Order of two Bloch levels at X in a rectangular lattice with plane group pm

A particle in the infinite continuum has H = −∇² + V, with

V = −0.4 C₁ + 0.8 C₂ − C₃
C₁ = cos y
C₂ = cos x cos y
C₃ = cos x sin y

The coordinates are the phases bᵢ·r of the cell's reciprocal basis, so ∇² = ∂x² + 2∂y², with energies in units of ħ²b₁²/2m. Reciprocal vectors G = (h, j) have integer entries, and |G|² = h² + 2j².

At Bloch vector k = (1/2, 0), sector A is odd under (x, y) → (−x, y). Sector B is even under (−x, y). Bound their lowest levels, E_A and E_B, and Δ = E_B − E_A.

Bounds are rounded outwards (lower ones down, upper ones up). Percentages, and bounds on Δ for this V, come from the printed numbers.

Term by term V ≥ −(0.4×1 + 0.8×1 + 1×1) = −2.2, and subdividing the cell proves V ≥ v = −1.57.

Sector A has symmetrized waves of kinetic energy 0.25, 2.25, 2.25, …, of which ten are needed.

function | kinetic energy t | mean square
f₁ = sin(x/2) | 0.25 | 1/2
f₂ = sin(3x/2) | 2.25 | 1/2
f₃ = sin(x/2) sin y | 2.25 | 1/4
f₄ = sin(x/2) cos y | 2.25 | 1/4
f₅ = sin(3x/2) sin y | 4.25 | 1/4
f₆ = sin(3x/2) cos y | 4.25 | 1/4
f₇ = sin(x/2) sin 2y | 8.25 | 1/4
f₈ = sin(x/2) cos 2y | 8.25 | 1/4
f₉ = sin(3x/2) sin 2y | 10.25 | 1/4
f₁₀ = sin(3x/2) cos 2y | 10.25 | 1/4

C₁f₁ = f₄
C₂f₁ = −(1/2) f₄ + (1/2) f₆
C₃f₁ = −(1/2) f₃ + (1/2) f₅
Vf₁ = 0.5 f₃ − 0.8 f₄ − 0.5 f₅ + 0.4 f₆
C₁f₄ = (1/2) f₁ + (1/2) f₈
C₂f₄ = −(1/4) f₁ + (1/4) f₂ − (1/4) f₈ + (1/4) f₁₀
C₃f₄ = −(1/4) f₇ + (1/4) f₉
Vf₄ = −0.4 f₁ + 0.2 f₂ + 0.25 f₇ − 0.4 f₈ − 0.25 f₉ + 0.2 f₁₀

So f₁ has energy θ = 0.25, and squared couplings (after normalization) w₃ = 0.5²/2 = 0.125, w₄ = 0.8²/2 = 0.32, w₅ = 0.5²/2 = 0.125 and w₆ = 0.4²/2 = 0.08. Orthogonal to f₁ and f₄, H ≥ t + v ≥ 2.25 − 1.57 = 0.68. So E = −0.123 is a lower bound if the Schur complement of H − E on f₁ and f₄ is nonnegative. Each other function lowers that by at most the product of its couplings over t + v − E, which leaves 1/2 × [[a, b], [b, c]], with
a = 0.373 − 0.125/0.803 − 0.205/2.803 ≥ 0.1441
c = 1.1865 − 0.04/0.803 − 0.11125/6.803 − 0.05125/8.803 ≥ 1.1145
b = −0.4
As a > 0 and ac ≥ b², E_A ≥ −0.123. From above, f₁ + u f₄ has energy (0.25 − 0.8 u + 1.125 u²)/(1 + 0.5 u²), and u = 0.37 gives E_A ≤ 0.102.

Sector B starts at t = 0.25, 2.25, 2.25, …, of which ten are needed.

function | t | mean square
g₁ = cos(x/2) | 0.25 | 1/2
g₂ = cos(3x/2) | 2.25 | 1/2
g₃ = cos(x/2) cos y | 2.25 | 1/4
g₄ = cos(x/2) sin y | 2.25 | 1/4
g₅ = cos(3x/2) cos y | 4.25 | 1/4
g₆ = cos(3x/2) sin y | 4.25 | 1/4
g₇ = cos(x/2) cos 2y | 8.25 | 1/4
g₈ = cos(x/2) sin 2y | 8.25 | 1/4
g₉ = cos(3x/2) cos 2y | 10.25 | 1/4
g₁₀ = cos(3x/2) sin 2y | 10.25 | 1/4

C₁g₁ = g₃
C₂g₁ = (1/2) g₃ + (1/2) g₅
C₃g₁ = (1/2) g₄ + (1/2) g₆
Vg₁ = −0.5 g₄ + 0.4 g₅ − 0.5 g₆
C₁g₄ = (1/2) g₈
C₂g₄ = (1/4) g₈ + (1/4) g₁₀
C₃g₄ = (1/4) g₁ + (1/4) g₂ − (1/4) g₇ − (1/4) g₉
Vg₄ = −0.25 g₁ − 0.25 g₂ + 0.25 g₇ + 0.25 g₉ + 0.2 g₁₀

Here θ = 0.25, and w₄ = 0.5²/2 = 0.125, w₅ = 0.4²/2 = 0.08 and w₆ = 0.5²/2 = 0.125. Keeping g₁ and g₄, with E = 0.104 below 2.25 − 1.57:
a = 0.146 − 0.205/2.576 ≥ 0.0664
c = 1.073 − 0.0625/0.576 − 0.03125/6.576 − 0.05125/8.576 ≥ 0.9537
b = −0.25
As a > 0 and ac ≥ b², E_B ≥ 0.104. From above, g₁ + u g₄ has energy (0.25 − 0.5 u + 1.125 u²)/(1 + 0.5 u²), and u = 0.24 gives E_B ≤ 0.190.

So far 0.002 ≤ Δ ≤ 0.313, which already puts A lower. Now let P project on a sector's n functions of least kinetic energy, listed above or not. Ritz's upper bound ignores the rest. Schur's lower bound keeps the couplings to them, but lowers V to −1.57 among them. Aronszajn's lowers W = V + 1.57 ≥ 0 to WP(PWP)⁻¹PW, and also bounds the second level, which Temple's inequality needs.

sector | n | Ritz (upper) | Schur | Aronszajn | Temple | (upper − best lower)/splitting | time
A | 1 | 0.25 | −0.29 | −0.18 | −1.27 | 288% | 3 ms
A | 4 | 0.041 | −0.036 | −0.030 | −0.086 | 48% | 3 ms
A | 11 | −0.0091 | −0.0108 | −0.0108 | −0.0169 | 1.1% | 3 ms
A | 25 | −0.01053881 | −0.01053957 | −0.01053956 | −0.01054810 | 0.00050% | 4 ms
B | 1 | 0.25 | −0.01 | 0.02 | −0.52 | 154% | 3 ms
B | 4 | 0.188 | 0.110 | 0.115 | 0.058 | 49% | 4 ms
B | 11 | 0.13924 | 0.13874 | 0.13875 | 0.13644 | 0.33% | 4 ms
B | 25 | 0.13881679 | 0.13881657 | 0.13881657 | 0.13881378 | 0.00015% | 4 ms

Hence 0.14935538 ≤ Δ ≤ 0.14935635, and A is lower. Among all the levels at this k (uncertified), E_A is band 1 and E_B is band 2.

First-order perturbation theory gives Δ = 0, missing the splitting. Second order gives 0.25 − 0.445/2 − 0.205/4 ≈ −0.02375 for A, which is provably too low, by about 8.8% of |Δ|. For B it gives 0.25 − 0.125/2 − 0.205/4 ≈ 0.13625, which is provably too low, by about 1.7% of |Δ|.

With λV in place of V, the two unrounded second-order sums predict Δ ≈ 0.16 λ².

λ | predicted | certified Δ
−1 | 0.160 | [0.149, 0.150]
0.25 | 0.0100 | [0.00995, 0.00996]
0.5 | 0.0400 | [0.0392, 0.0393]
1 | 0.160 | [0.149, 0.150]
2 | 0.640 | [0.505, 0.506]
4 | 2.56 | [1.38, 1.39]